Bounds on the addition energy of a Möbius ladder with 6 rungs in the Hubbard model

The 12 sites have one orbital each, and the 18 bonds are 1–2–…–12, 1–7, 1–12, 2–8, 3–9, 4–10, 5–11 and 6–12. The Hamiltonian is H = −t Σ hᵢⱼ + U Σ nᵢ↑nᵢ↓, where hᵢⱼ = Σσ (c†ᵢσ cⱼσ + h.c.) hops along a bond. Here t = −1 and U = 6, so energies are in units of |t|.

E(N) is the lowest energy of this finite lattice model with N electrons and any spin. We bound Δ = E(7) + E(5) − 2E(6).

Bounds are rounded outwards (lower ones down, upper ones up, after a tiny safety margin that can shift even round values). Differences and percentages come from the printed numbers.

The one-electron levels are −2.732 (twice), −1 (three times), 0 (twice), 0.732 (twice), 2 (twice) and 3, so six free electrons leave an open shell, with two in the three orbitals at −1.

energy | N = 5 | N = 6 | N = 7 | second difference
free electrons | −11.928 | −12.928 | −13.928 | 0.000
least interaction energy | 0 | 0 | 0 | 0
best determinant found (upper bounds) | −9.164 | −9.499 | −9.546 | 0.288
Lanczos vector (upper bounds) | −10.379 | −10.898 | −11.119 | 0.298

The Lanczos vectors have spins 1/2, 0 and 3/2. To prove Δ > 0, lower bounds on E(5) and E(7) must add up to more than 2×(−10.898) = −21.796. For each N we minimize ⟨H⟩ over moments for which ⟨A†B⟩ is a positive semidefinite matrix and ⟨A†(Σnᵢ − N)⟩ = 0, averaging over the 24 permutations of the sites that preserve H, and verify the dual solution in interval arithmetic. For N = 5 and 7 every multiplet has a member with total Sᶻ = ½, so that is fixed too. At odd N, operators that lead to an impossible sector are set to annihilate the state. Rung 0 draws A and B from 1, cᵢσ, nᵢ, nᵢ↑nᵢ↓, cᵢ↑cᵢ↓ and the spins Sᵢ, and each later rung adds a family, all together with adjoints, spin-rotated images and i ↔ j.

rung | added | most moments | seconds | E(5) ≥ | E(6) ≥ | E(7) ≥ | Δ ≥ | Δ ≤
0 | – | 63 | 0.2 | −11.929 | −12.929 | −13.929 | −4.062 | 4.360
1 | nᵢ↓cᵢ↑ on the 12 sites | 87 | 0.3 | −11.112 | −12.094 | −12.719 | −2.035 | 2.690
2 | Sᶻᵢcⱼ↑ + S⁻ᵢcⱼ↓ on the 18 bonds | 217 | 1.1 | −10.908 | −11.678 | −11.978 | −1.090 | 1.858
3 | Sᶻᵢcₖ↑ + S⁻ᵢcₖ↓ on the 24 pairs i, k two bonds apart | 543 | 3.2 | −10.696 | −11.341 | −11.752 | −0.652 | 1.184
4 | c†ᵢσ cⱼσ′ and cᵢσ cⱼσ′ on the 18 bonds | 727 | 11 | −10.684 | −11.334 | −11.741 | −0.629 | 1.170
5 | Sᶻᵢ(nⱼ↓ − ½)cⱼ↑ + S⁻ᵢ(nⱼ↑ − ½)cⱼ↓ on the 18 bonds | 1038 | 14 | −10.654 | −11.277 | −11.636 | −0.494 | 1.056
6 | nᵢcⱼ↑ on the 18 bonds | 1424 | 24 | −10.639 | −11.245 | −11.577 | −0.420 | 0.992
7 | Sᵢ×Sⱼ on the 18 bonds | 1488 | 26 | −10.638 | −11.245 | −11.576 | −0.418 | 0.992

No rung decides the sign of Δ, which the trial states put at 0.298. The last brackets on the three energies are 0.259, 0.347 and 0.457 wide, which makes that on Δ 1.410 wide, or 473% of the trial states' |Δ|.

Rung 7 gives these bounds when it is told less about the sector.

rung 7 with | E(5) ≥ | E(6) ≥ | E(7) ≥ | Δ ≥ | Δ ≤
no condition on Sᶻ | −10.682 | −11.245 | −11.588 | −0.474 | 0.992
only ⟨Σnᵢ⟩ = N | −10.683 | −11.246 | −11.589 | −0.476 | 0.994

These are some of the last rung's uncertified moments, with the symmetry-averaged trial states' in brackets.

moment | N = 5 | N = 6 | N = 7
⟨n₁⟩ | 0.417 (0.417) | 0.500 (0.500) | 0.583 (0.583)
Σ⟨nᵢ↑nᵢ↓⟩ | 0.092 (0.122) | 0.126 (0.159) | 0.190 (0.226)

Around other electron numbers, rung 7 gives:

N | E(N) ≥ | E(N) ≤ | Δ ≥ | trial Δ | Δ ≤
2 | −5.465 | −5.464 | – | – | –
3 | −7.781 | −7.716 | 0.044 | 0.085 | 0.215
4 | −9.923 | −9.883 | 1.347 | 1.671 | 1.751
5 | −10.638 | −10.379 | −0.410 | −0.023 | 0.495
6 | −11.245 | −10.898 | −0.418 | 0.298 | 0.992
7 | −11.576 | −11.119 | −0.570 | 0.394 | 1.308
8 | −11.563 | −10.946 | −0.712 | 0.530 | 1.764
9 | −11.028 | −10.243 | −1.192 | 0.077 | 1.647
10 | −10.115 | −9.463 | – | – | –